A particle in a floor plan of ten rectangles

· A B C D
E F G · ·
H I J · ·

The columns are 4, 1, 1, 2 and 1 wide, and the rows, from the top, 1, 3 and 1 high. Bound the lowest eigenvalue λ of the continuum −∇² in the lettered region, with ψ = 0 on its walls. Where is the coarse lower bound's slack?

Bounds are rounded outwards (lower ones down, upper ones up). Gaps come from the printed bounds.

Enlarging the region lowers λ, so the enclosing 9×5 box gives λ ≥ π²(1/81 + 1/25) ≥ 0.5166. Rounding it into a disc of the same area 29 also lowers it (Faber–Krahn), so λ ≥ 2.4048²π/29 ≥ 0.6264. Along a wall-to-wall chord of length ℓ, the kinetic energy is at least π²/ℓ² per unit probability. Summed over the axis-parallel chords through a point, 1/ℓ² is 1/36 + 1/25 = 61/900 in F, G, I and J; 1/25 + 1/25 = 2/25 in A and B; 1/36 + 1/16 = 13/144 in E and H; 1/25 + 1 = 26/25 in C and D. So λ ≥ 61π²/900 ≥ 0.6689.

The inscribed 6×4 rectangle EFGHIJ gives λ ≤ 13π²/144 ≤ 0.8911. A better trial state mixes the normalized ground states of two rectangles, each extended by zero: u₁ on EFGHIJ (6×4, level 0.8911) and u₂ on ABFGIJ (2×5, level 2.863). Where they overlap, (∫uᵢuⱼ, ∫∇uᵢ·∇uⱼ) is (0.332, 0.223) for u₁u₂. These are rounded to the safe side, and ψ = 25u₁ + u₂ has ∫ψ² ≥ 642.6 and ∫|∇ψ|² ≤ 570.9505, so λ ≤ 0.8886.

Hersch's method gives each shared edge its own number p, and adds p∫ψ² over that edge to the energy on one side and −p∫ψ² on the other, which changes nothing in total. Each rectangle then separates into intervals with these Robin coefficients at their ends (∞ at walls), and λ is at least the lowest rectangle's level. The table gives each interval's two coefficients and its ground state, with rounded constants and coordinates measured within the rectangle, and adds up the exact levels, each rounded down.

rectangle | x ends: ground state | y ends: ground state | level ≥
A | (∞, 0.62): sin(1.89x) | (−1.77, ∞): sinh(1.64(1−y)) | 3.564 − 2.697 = 0.867
B | (−0.62, 3): sin(0.536(1−x) + 0.18) | (−0.8, ∞): sin(0.759(1−y)) | 0.287 + 0.576 = 0.863
C | (−3, 3.01): sinh(3.00(2−x) + 3.2) | (∞, ∞): sin(πy) | −9.000 + 9.869 = 0.869
D | (−3.01, ∞): sinh(2.99(1−x)) | (∞, ∞): sin(πy) | −8.970 + 9.869 = 0.899
E | (∞, 0.19): sin(0.486x) | (0.8, ∞): sin(0.788(3−y)) | 0.236 + 0.620 = 0.856
F | (−0.19, 0.83): cos(0.629x + 0.29) | (0.79, 1.77): sin(0.686(3−y) + 0.37) | 0.395 + 0.470 = 0.865
G | (−0.83, ∞): sin(0.702(1−x)) | (0.75, 0.8): cos(0.605y − 0.89) | 0.492 + 0.366 = 0.858
H | (∞, 0.33): sin(0.532x) | (∞, −0.8): sin(0.759y) | 0.282 + 0.576 = 0.858
I | (−0.33, 0.95): sin(0.503(1−x) + 0.49) | (∞, −0.79): sin(0.777y) | 0.253 + 0.604 = 0.857
J | (−0.95, ∞): sin(0.385(1−x)) | (∞, −0.75): sin(0.845y) | 0.148 + 0.713 = 0.861

Hence λ ≥ 0.856, set by E. Subdividing tightens this. Each row below uses the optimal p on its grid for the lower bound, and Rayleigh–Ritz with piecewise biquadratic functions for the upper one. Graded parts grow as 1:3:5:… from both ends.

parts per side | numbers p | functions | lower | upper | gap/upper | time
1 | 12 | 25 | 0.858 | 0.881 | 2.6% | 8 ms
2 equal | 64 | 129 | 0.8645 | 0.8741 | 1.1% | 20 ms
4 equal | 288 | 577 | 0.8681 | 0.8725 | 0.50% | 40 ms
8 equal | 1216 | 2433 | 0.8701 | 0.8721 | 0.23% | 0.1 s
8 graded | 1216 | 2433 | 0.87096 | 0.87187 | 0.10% | 0.1 s
16 graded | 4992 | 9985 | 0.87155 | 0.87182 | 0.031% | 0.7 s

The certificate's 0.856 closes 92% of the gap between the chords' 0.6689 and the upper bound 0.87182.

With undivided rectangles, the best p makes all 10 levels equal, and their Lagrange multipliers act as probabilities. On the best trial state the 10 inequalities have a total slack of 0.87182 − 0.858 ≈ 0.014. The shares, uncertified, are:

rectangle | multiplier | trial probability | slack
E | 69.3% | 70.7% | 12.2%
F | 18.3% | 17.2% | 70.1%
H | 6.8% | 6.9% | 0.3%
G | 3.6% | 3.3% | 9.5%
I | 1.3% | 1.5% | 0.2%
A | 0.3% | 0.1% | 5.6%
B | 0.2% | 0.1% | 1.9%
the other three together | 0.2% | 0.2% | 0.2%